Three lower bounds compared for a well between two plateaus

A particle on the line has H = −d²/dx² + V with V = 9 tanh³x + 20 tanh²x + 4 tanh x (ħ²/2m = 1). E₀ is its lowest energy. Bound E₀ by a solvable potential, by a factorization and by Temple's inequality.

Bounds are rounded outwards (lower ones down, upper ones up), and energy variances are rounded up. Gaps and percentages come from the rounded numbers as printed.

Put t = tanh x ∈ (−1, 1), so that t′ = 1 − t² and V = 9t³ + 20t² + 4t, which tends to 7 on the left and 33 on the right.

The Rosen–Morse potential V₀ = 391t²/36 + 34t/9 has levels eₙ = 391/36 − (17/6 − n)² − (289/81)/(17/6 − n)² while 17/6 − n > √17/3, and a continuum from 85/12. Since
  V − V₀ + 1/8 = 9t³ + 329t²/36 + 2t/9 + 1/8 = (8/81)(t + 9/8)² + t²(9t + 2929/324) ≥ 0
min–max gives E₀ ≥ 43/18 − 1/8 = 163/72.

For real W(x), integrating ‖ψ′ + Wψ‖² by parts gives H = A†A + U, with A = d/dx + W and U = V + W′ − W². As A†A ≥ 0, E₀ ≥ inf U, and a number lies under U if the difference can be written with no negative term. With W = kt² + bt + a, U = −k²t⁴ + (−2bk − 2k + 9)t³ + (−2ak − b² − b + 20)t² + (−2ab + 2k + 4)t + b − a², and inf U is largest near a = 0.760, b = 3.72 and k = 0.988. For W = 39t²/40 + 37t/10 + 3/4,
  W′ = −39t³/20 − 37t²/10 + 39t/20 + 37/10 and W² = 1521t⁴/1600 + 1443t³/200 + 6061t²/400 + 111t/20 + 9/16
  U = −1521t⁴/1600 − 33t³/200 + 459t²/400 + 2t/5 + 251/80
  U − 619/200 = (t + 1/6)²[(t + 1)(441/400 − 1521t/1600) + 33/6400] + (1/64)(t + 17/20)² + 17/38400 ≥ 0
so E₀ ≥ 619/200 = 3.095.

Let E₁ be the bottom of the rest of the spectrum. The Rosen–Morse potential V₀ = 221t²/16 + 13t/2 has levels eₙ = 221/16 − (13/4 − n)² − (169/16)/(13/4 − n)² while 13/4 − n > √13/2, and a continuum from 117/16. Since
  V − V₀ + 1/3 = 9t³ + 99t²/16 − 5t/2 + 1/3 = 9(t − 1/6)²(t + 1) + (3/16)(t + 2/3)² ≥ 0
min–max gives E₁ ≥ 2159/324 − 1/3 = 2051/324 > 25/4. If E₁ ≥ ρ, then (H − E₀)(H − ρ) ≥ 0, so a state of mean energy η < ρ and variance σ² gives Temple's bounds η − σ²/(ρ − η) ≤ E₀ ≤ η.

For ψ = φ = e^(−3x/4) (sech x)^(7/2), (H − 47/16)ψ = (9t³ + 17t²/4 − 5t/4)φ. Averaging over the normalized φ², (n + 7)⟨tⁿ⁺¹⟩ = n⟨tⁿ⁻¹⟩ − (3/2)⟨tⁿ⟩, so ⟨t⟩ = −3/14, ⟨t²⟩ = 37/224, ⟨t³⟩ = −101/1344, ⟨t⁴⟩ = 109/1792, ⟨t⁵⟩ = −383/10752 and ⟨t⁶⟩ = 2563/86016. Then
  (ψ, (H − 47/16)ψ) = ⟨9t³ + 17t²/4 − 5t/4⟩ = −303/448 + 629/896 + 15/56 = 263/896
  ‖(H − 47/16)ψ‖² = ⟨81t⁶ + 153t⁵/2 − 71t⁴/16 − 85t³/8 + 25t²/16⟩ = 69201/28672 − 19533/7168 − 7739/28672 + 8585/10752 + 925/3584 = 20435/43008
so η = 47/16 + 263/896 = 2895/896 and σ² = 20435/43008 − (263/896)² < 0.389. Thus E₀ ≥ 2895/896 − 0.389/(25/4 − 2895/896) > 3.102.

So 3.102 ≤ E₀ ≤ 3.232, a gap of 3.8% of the zero-point energy (3.40). Numerically (uncertified) E₀ ≈ 3.1929. On the same scale the lower bounds 2.263, 3.095 and 3.102 miss it by 27%, 2.9% and 2.7%, and the upper by 1.2%.